Choosing N-representability conditions beyond P, Q and G: two C–H σ bonds and one C–N π bond of the cation C=[NH+]C with its C3–H9 bond stretched to 1.65 Å

The cation C₂H₆N⁺ (SMILES C=[NH+]C, with its heavy atoms numbered from the left), with its C3–H9 bond stretched from 1.09 to 1.65 Å. Bond lengths in Å: C1–N 1.26; C3–H8 1.09. We keep 6 electrons in 6 localized RHF/6-31G orbitals, and freeze the other 18. Filled in the mean field: 1 = σ(C3–H8), 2 = π(C1–N), 3 = σ(C3–H9). Empty: 4 = π*(C1–N), 5 = σ*(C3–H9), 6 = σ*(C3–H8).

H = Σ h_pq E_pq + ½ Σ (pq|rs)(E_pq E_rs − δ_qr E_ps), where E_pq = a_p†a_q + b_p†b_q, and a and b annihilate up and down electrons. Our bounds are for this finite model, defined by these rounded integrals, with h_pq = h_qp, (pq|rs) = (qp|rs) = (rs|pq) and all others zero. Repulsion integrals under 12 were replaced by their mean field. All energies are in millihartree.
h11 = −2830, h22 = −2299, h33 = −2397, h44 = −1763, h55 = −2041, h66 = −1908, h12 = 48, h13 = −101, h14 = 7, h15 = −48, h16 = −199, h23 = −104, h24 = 251, h25 = −28, h26 = 13, h34 = −37, h35 = −299, h36 = −39, h45 = −28, h46 = −36, h56 = 3
(11|11) = 696, (11|22) = 254, (11|33) = 371, (11|44) = 220, (11|55) = 378, (11|66) = 639, (22|22) = 539, (22|33) = 238, (22|44) = 484, (22|55) = 238, (22|66) = 249, (33|33) = 522, (33|44) = 212, (33|55) = 518, (33|66) = 360, (44|44) = 530, (44|55) = 210, (44|66) = 216, (55|55) = 554, (55|66) = 368, (66|66) = 639
(13|13) = 19, (15|15) = 20, (16|16) = 158, (24|24) = 140, (35|35) = 162, (36|36) = 16, (56|56) = 17
(11|14) = −35, (11|23) = 18, (11|24) = −45, (11|25) = 14, (11|26) = −15, (11|34) = 17, (11|35) = 114, (11|36) = 26, (11|45) = 14, (22|14) = 14, (22|16) = 32, (22|24) = −84, (22|25) = −31, (22|26) = 17, (22|34) = −24, (22|35) = 45, (22|45) = 22, (22|56) = −12, (33|13) = 28, (33|15) = 24, (33|16) = 73, (33|23) = 12, (33|24) = −38, (33|25) = 22, (33|34) = 37, (44|14) = 20, (44|16) = 26, (44|24) = 20, (44|25) = −27, (44|26) = 15, (44|34) = −36, (44|35) = 35, (55|13) = 22, (55|15) = 21, (55|16) = 82, (55|24) = −41, (55|25) = 24, (55|34) = 39, (55|35) = −16, (66|14) = −32, (66|16) = −23, (66|23) = 18, (66|24) = −44, (66|25) = 14, (66|26) = −16, (66|34) = 17, (66|35) = 112, (66|36) = 21, (66|45) = 15
(13|15) = 19, (13|16) = 13, (13|36) = 13, (13|56) = 14, (15|36) = 13, (15|56) = 15, (16|35) = 44, (16|46) = −14, (23|24) = −15, (23|35) = 14, (24|34) = −12, (24|45) = −15, (35|45) = 23, (36|56) = 15

How cheaply can we bound the energy E of the lowest singlet to within 0.1? The variational 2-RDM (two-electron reduced density matrix) lower bound, or bootstrap, is a semidefinite program. Its unknowns are the one- and two-body moments (expectation values), and it minimizes ⟨H⟩ under conditions that the true state meets. The moments that it finds, the minimizer, need not be those of any state. They can be taken real, and averaged over spin rotations. We start with the sum rules ⟨N⟩ = 6, ⟨E_pq N⟩ = 6⟨E_pq⟩ and ⟨S²⟩ = 0, and with ⟨O†O⟩ ≥ 0 for every O that removes two electrons (the P condition), adds two (Q) or moves one (G). At each step we try further conditions, going on to larger ones, up to a limit, if none gains much. We shortlist them by their results, and from that list keep the cheapest that meets the target, or else the cheapest that gains at least nine tenths as much as the best.

For orbital 1, say, α1 = a1†a1, β1 = b1†b1, α1′ = 1 − α1, n1 = E11, m1 = 2 − n1, S1 is its spin, and s1 and d1 project on single and double occupation. A configuration lists the number of electrons in each orbital. The upper bound comes from a trial state, here the lowest singlet eigenvector, at −9957.383. Its main configurations, with their weights rounded down, are 222000 91.6%, 220020 3.8%, 202200 2.9%, 022002 0.74%, 212100 0.20%, 121011 0.19%. Numbers are computed in floating point unless they are called proved. Proved bounds are rounded outwards. Unproved energies and gains can be off by 1 in their last digit, as we round them so that they add up. Working uses the printed numbers, an expectation value given without working uses the unrounded moments, and a 0 may be a small number rounded.

Step 1. P, Q and G give −9960.256, which leaves a gap of 2.873. We show a few of the moments, rounded, in units of 10⁻⁴. We mostly pick ones that differ a lot from the trial state's, or that a test below depends on.
moment | meaning | trial state | minimizer
d5 | σ*(C3–H9) doubly occupied | 408 | 425
d6 | σ*(C3–H8) doubly occupied | 81 | 95
m3n4 | holes in σ(C3–H9) times electrons in π*(C1–N) | 83 | 605
n4n5 | electrons in π*(C1–N) times electrons in σ*(C3–H9) | 58 | 569
S3·S6 | spin correlation of σ(C3–H9) and σ*(C3–H8) | 4 | 6
E61² | a pair from σ(C3–H8) to σ*(C3–H8) | −1784 | −1909
E65n4 | an electron from σ*(C3–H9) to σ*(C3–H8), times electrons in π*(C1–N) | −2 | −284
Against the trial state, the minimizer changes the terms of H that move no electrons by +5.19. Among the others, it saves most on moving a pair from σ(C3–H8) to σ*(C3–H8) (−1.98), then a pair from π(C1–N) to π*(C1–N) (−1.13), then a pair from σ(C3–H9) to σ*(C3–H9) (−1.12).
With K = n4 + n5 + n6 electrons excited, ⟨K(K − 1)⟩/⟨K⟩ would be 1 for double excitations alone. It is 1.08 in the trial state and 1.86 in the minimizer, whose excitations come in larger bunches.

Erdahl's T1 condition is ⟨O†O + OO†⟩ ≥ 0 for any sum O of products of three annihilators. The three-body terms cancel. T2 is like T1, but for products of a creator followed by two annihilators. The negative eigenvalues of the whole T1 matrix, over spin orbitals, add up to −1590 in those units, with most weight on products of the orbitals 235 (13%), 146 (13%), 345 (10%) and 126 (9%). Those of T2 add up to −7013, led by 4†26 (4%), 4†24 (4%), 4†35 (3%) and 5†35 (3%).

To find the numbered tests, we scan thousands of simple inequalities at the minimizer, and pick a few that it breaks, favouring short ones with a large estimated gain.

(1) This tests the amplitude for moving an electron from σ*(C3–H9) to σ*(C3–H8) with the T2 operators u = b5†a4a5, v = b5†a3a5 and w = b6†a4a5, writing (u,v) for ⟨u†v + vu†⟩.
(u,u) = ⟨α4α5β5′ + α4′α5′β5⟩ = ⟨β5 + α4α5 − α4β5 − α5β5⟩ = 436 + 141 − 144 − 425 = 8
(v,v) = ⟨α3α5β5′ + α3′α5′β5⟩ = ⟨α5 − α3′α5 + α3′β5 − α5β5⟩ = 436 − 430 + 425 − 425 = 6
(w,w) = ⟨α4α5β6′ + α4′α5′β6⟩ = ⟨β6 + α4α5 − α4β6 − α5β6⟩ = 103 + 141 − 43 − 20 = 181
(u,v) = ⟨a4†a3α5 − a4†a3β5⟩ = −3 − (−15) = 12
(u,w) = ⟨b6†b5 − b6†b5α4 − b6†b5α5⟩ = −14 − (−71) − (−10) = 67
(v,w) = ⟨−a4†b5†b6a3⟩ = 3
For O = 4u − 2v − w, (O,O) = 16(8) + 4(6) + 181 − 16(12) − 8(67) + 4(3) = −383, which is impossible. The trial state gives 296.

(2) W = 3 S5·S6 − 5 S3·S6 vanishes unless σ*(C3–H8) has an unpaired electron. If only orbital 5 has one too, W ≥ −9/4, and if only 3 has, W ≥ −5/4. If both have, W is −½ in the quartet and −3 or 4 in the doublets. So W ≥ −3 s6.
⟨3 s6 + 3 S5·S6 − 5 S3·S6⟩ = 3(14) + 3(−11) − 5(6) = −21, which is impossible. The trial state gives 3.2.

Three sets in braces give the orbitals for each of O's three factors. Doublet or quartet limits O to that spin.
A condition's cost is its number of Lagrange multipliers: one for an equation or inequality, and r(r + 1)/2 for each spin block with r rows, which makes 2034 for P, Q and G. Its least eigenvalue is that of its matrix at the current minimizer, in the moments' units, with a row for each distinct product of operators. Its gain is the rise in the bound when we add it and solve again.
To search for good orbitals for a type of condition, we estimate the gains of many choices, solve with up to three of the most promising, and list the best. Other candidates may just take the orbitals of a numbered test. In all we solve with 12 conditions, and list 7.
condition | cost | least eigenvalue | gain
(2) alone | 1 | – | 0.033
T2 on {5,6}†{5}{3,4} | 46 | −22 | 0.157
(2) for every choice of orbitals | 120 | – | 0.035
quartet T1 | 210 | −48 | 0.580
doublet T2 on {1,3,5,6}†{6}{1,3,6} | 210 | −20 | 0.497
T1 on {1,3}{5,6}{1,2,3,6} | 289 | −48 | 1.262
T2 on {1,3}†{1,3}{3,5,6} | 308 | −22 | 0.475
We keep T1 on {1,3}{5,6}{1,2,3,6}, and the gap falls to 1.611.

Step 2.
moment | meaning | trial state | minimizer
m2n4 | holes in π(C1–N) times electrons in π*(C1–N) | 1275 | 1323
m2n5 | holes in π(C1–N) times electrons in σ*(C3–H9) | 62 | 570
m3n4 | holes in σ(C3–H9) times electrons in π*(C1–N) | 83 | 600
n4n5 | electrons in π*(C1–N) times electrons in σ*(C3–H9) | 58 | 573
E51E63 | electrons from σ(C3–H8) to σ*(C3–H9) and from σ(C3–H9) to σ*(C3–H8) | −161 | −278
⟨K(K − 1)⟩/⟨K⟩ is 1.83, against 1.08 in the trial state.

The negative eigenvalues of T1 add up to −801, led by 235 (12%), 146 (9%), 345 (7%) and 124 (7%). Those of T2 add up to −4213, led by 4†24 (5%), 5†35 (5%), 2†24 (4%) and 4†35 (4%).

(3) This tests the amplitude for moving an electron from σ(C3–H9) to π*(C1–N) with the T1 operators u = a2a4b4, v = a2a3b4 and w = a2b3a4.
(u,u) = ⟨α2α4β4 + α2′α4′β4′⟩ = ⟨α2′ − α2′α4 − α2′β4 + α4β4⟩ = 341 − 337 − 325 + 332 = 11
(v,v) = ⟨α2α3β4 + α2′α3′β4′⟩ = ⟨β4 + α2′α3′ − α2′β4 − α3′β4⟩ = 352 + 138 − 325 − 149 = 16
(w,w) = ⟨α2β3α4 + α2′β3′α4′⟩ = ⟨α4 + α2′β3′ − α2′α4 − β3′α4⟩ = 352 + 144 − 337 − 149 = 10
(u,v) = ⟨−a4†a3α2′ + a4†a3β4⟩ = −(−6) + 16 = 22
(u,w) = ⟨b4†b3α2′ − b4†b3α4⟩ = −6 − 16 = −22
(v,w) = ⟨−a3†b4†b3a4⟩ = −3
For O = 2u − v + w, (O,O) = 4(11) + 16 + 10 − 4(22) + 4(−22) − 2(−3) = −100, which is impossible. The trial state gives 31. Mixing in 100/131 ≈ 76% of the trial state would repair it, so alone it can close at most that much of the gap.

Braces limit O to some orbitals.
We solve with 9 conditions, and list 6.
condition | cost | least eigenvalue | gain
(3) alone | 1 | – | 0.081
T1 on {2,3,4} | 37 | −22 | 0.151
doublet T2 on {4}†{4,5}{2,3,4,5} | 78 | −22 | 0.049
quartet T1 | 210 | −20 | 0.112
T2 on {3,4,5}†{2,4}{4,5} | 276 | −21 | 0.229
T1 on {1,2}{3,4}{2,3,4,5} | 289 | −22 | 0.294
We keep T1 on {1,2}{3,4}{2,3,4,5}, and the gap falls to 1.317.

Step 3.
moment | meaning | trial state | minimizer
d6 | σ*(C3–H8) doubly occupied | 81 | 84
m2n5 | holes in π(C1–N) times electrons in σ*(C3–H9) | 62 | 359
n4n5 | electrons in π*(C1–N) times electrons in σ*(C3–H9) | 58 | 360
E31E65 | electrons from σ(C3–H8) to σ(C3–H9) and from σ*(C3–H9) to σ*(C3–H8) | −243 | −300
E51E63 | electrons from σ(C3–H8) to σ*(C3–H9) and from σ(C3–H9) to σ*(C3–H8) | −161 | −274
⟨K(K − 1)⟩/⟨K⟩ is 1.58, against 1.08 in the trial state.

The negative eigenvalues of T1 add up to −467, led by 345 (10%), 136 (9%), 126 (8%) and 124 (7%). Those of T2 add up to −2348, led by 4†24 (5%), 5†35 (4%), 5†16 (3%) and 2†24 (3%).

(4) This tests the amplitude for moving two electrons from σ(C3–H8) and σ*(C3–H9) to σ(C3–H9) and σ*(C3–H8) with the T2 operators u = b6†a1a6, v = b5†a3a6 and w = b6†a1a4.
(u,u) = ⟨α1α6β6′ + α1′α6′β6⟩ = ⟨α6 − α1′α6 + α1′β6 − α6β6⟩ = 96 − 92 + 87 − 84 = 7
(v,v) = ⟨α3β5′α6 + α3′β5α6′⟩ = ⟨α6 + α3′β5 − α3′α6 − β5α6⟩ = 96 + 422 − 16 − 22 = 480
(w,w) = ⟨α1α4β6′ + α1′α4′β6⟩ = ⟨α4 − α1′α4 + α1′β6 − α4β6⟩ = 346 − 36 + 87 − 33 = 364
(u,v) = ⟨−a3†b6†b5a1⟩ = 63
(u,w) = ⟨a6†a4 − a6†a4α1′ − a6†a4β6⟩ = 26 − 3 − (−1) = 24
(v,w) = 0
For O = 16u − 2v − w, (O,O) = 256(7) + 4(480) + 364 − 64(63) − 32(24) + 4(0) = −724, which is impossible. The trial state gives 541.

We can ask that a few orbitals have a positive reduced density matrix, with only the electron numbers and spins that the other orbitals can complete. Its higher moments are new unknowns, shared with any other condition on those orbitals. A density matrix has a row for each allowed state. Higher moments are chosen to make the least eigenvalue as large as possible, even where kept conditions share them.
We solve with 28 conditions, and list 12. From a long list like this one we also drop some at random, but never the best of all.
condition | cost | least eigenvalue | gain
(4) with any coefficients | 6 | −2.8 | 0.050
quartet T1 | 210 | −11 | 0.116
T1 on {1,3,5,6} | 220 | −6.4 | 0.198
T2 on {1,3,4,5,6}†{6}{1,3} | 265 | −8.0 | 0.087
T2 on {3,4,5}†{2,4}{4,5} | 276 | −7.4 | 0.068
doublet T2 on {1,5,6}†{1,6}{3,5} | 300 | −6.5 | 0.123
density matrices of {1,4,6}, {2,3,4} and {4,5,6} | 315 | −2.7 | 0.231
doublet T2 on {1,5,6}†{1,6}{1,3,5} | 561 | −7.1 | 0.196
quartet T2 on {1,2,3,4,5,6}†{2,4,5}{3,4,5} | 666 | −14 | 0.220
T1 on {1,3,4,5,6} | 875 | −18 | 0.499
T2 on {1,2,5,6}†{1,3,5}{1,3,6} | 1896 | −8.7 | 0.301
T1 on {2,5,6}{1,3,4,5}{1,2,3,4,6} | 2020 | −19 | 0.751
We keep T1 on {2,5,6}{1,3,4,5}{1,2,3,4,6}, and the gap falls to 0.566.

Step 4.
moment | meaning | trial state | minimizer
m2m3 | holes in π(C1–N) times holes in σ(C3–H9) | 67 | 230
m2n5 | holes in π(C1–N) times electrons in σ*(C3–H9) | 62 | 223
n4n5 | electrons in π*(C1–N) times electrons in σ*(C3–H9) | 58 | 221
E61² | a pair from σ(C3–H8) to σ*(C3–H8) | −1784 | −1802
E51E63 | electrons from σ(C3–H8) to σ*(C3–H9) and from σ(C3–H9) to σ*(C3–H8) | −161 | −218
Against the trial state, the minimizer changes the terms of H that move no electrons by +1.45. Among the others, it saves most on moving two electrons from σ(C3–H8) and σ(C3–H9) to σ*(C3–H9) and σ*(C3–H8) (−0.52), then a pair from σ(C3–H8) to σ*(C3–H8) (−0.28), then a pair from σ(C3–H9) to σ*(C3–H9) (−0.27).
⟨K(K − 1)⟩/⟨K⟩ is 1.39, against 1.08 in the trial state.

The negative eigenvalues of T1 add up to −24, led by 156 (17%), 234 (10%), 356 (9%) and 244 (9%). Those of T2 add up to −493, led by 4†24 (11%), 4†44 (7%), 2†24 (6%) and 5†35 (5%).

We solve with 8 conditions, and list 6.
condition | cost | least eigenvalue | gain
quartet T1 | 210 | 0 | 0.000
T2 on {1,6}†{1,6}{2,3,5} | 378 | −1.8 | 0.019
T1 on {1,6}{1,2,3,5}{2,3,5,6} | 573 | −2.4 | 0.044
density matrix of {1,2,3,4} | 860 | −1.3 | 0.159
all of T1 | 2695 | −3.1 | 0.132
quartet T2 | 4095 | −3.5 | 0.131
The last addition has cut the gain of quartet T1 from 0.116 to 0.000. We keep the density matrix of {1,2,3,4}, and the gap falls to 0.407.

Step 5.
moment | meaning | trial state | minimizer
m2m3 | holes in π(C1–N) times holes in σ(C3–H9) | 67 | 90
m3n4 | holes in σ(C3–H9) times electrons in π*(C1–N) | 83 | 109
n4n5 | electrons in π*(C1–N) times electrons in σ*(C3–H9) | 58 | 81
E42² | a pair from π(C1–N) to π*(C1–N) | −3438 | −3454
E61E53 | electrons from σ(C3–H8) to σ*(C3–H8) and from σ(C3–H9) to σ*(C3–H9) | −676 | −712

The negative eigenvalues of T1 add up to −16, led by 156 (20%), 356 (11%), 136 (8%) and 116 (8%). Those of T2 add up to −173, led by 6†16 (6%), 4†24 (6%), 5†35 (5%) and 6†56 (4%).

T2′ extends T2 by letting each of its two squares add its own single annihilators, on any of the same orbitals, to O.
We solve with 12 conditions, and list 8.
condition | cost | least eigenvalue | gain
density matrix of {1,3,5,6} | 860 | −0.07 | 0.083
doublet T2 on {1,4,5,6}†{3,5}{1,3,5,6} | 1176 | −2.4 | 0.030
density matrices of {1,2,3,6} and {1,3,5,6} | 1720 | −0.07 | 0.126
all of T1 | 2695 | −2.2 | 0.099
T2 on {1,3,4,5,6}†{1,3,5,6}{1,3,5,6} | 3705 | −2.7 | 0.050
T2 on {1,2,3,4,5,6}†{1,5,6}{1,3,4,5,6} | 9486 | −3.2 | 0.102
T2′ on {1,3,4,5,6}†{1,3,5,6}{1,3,4,5,6} | 9790 | −4.9 | 0.127
all of T2 | 27531 | −11 | 0.376
We keep all of T2, and the gap falls to 0.031.

These five additions cost 30989, and meet the target. Leaving out each addition in turn would lose 0.000, 0.000, 0.000, 0.000 and 0.376. So T1 on {2,5,6}{1,3,4,5}{1,2,3,4,6}, the costliest that the target can spare, could now be dropped, which would save 2020 and leave a gap of 0.031. For comparison, P, Q and G would leave 0.434 with all of T1 at a cost of 2695, or 0.031 with all of T2′ at a cost of 30201.

For the conditions that we kept, the Lagrange multipliers write H as a constant plus terms with nonnegative expectation values (a sum-of-squares certificate, too long to print). Rounding them and the trial state, checking in exact arithmetic and rounding the result outwards proves −9957.415 ≤ E ≤ −9957.382.
Evaluating the certificate in the trial state shows where the remaining gap is, rounded so as to add up: 0.014 in G and 0.017 in all of T2. The other conditions have under 0.001 each.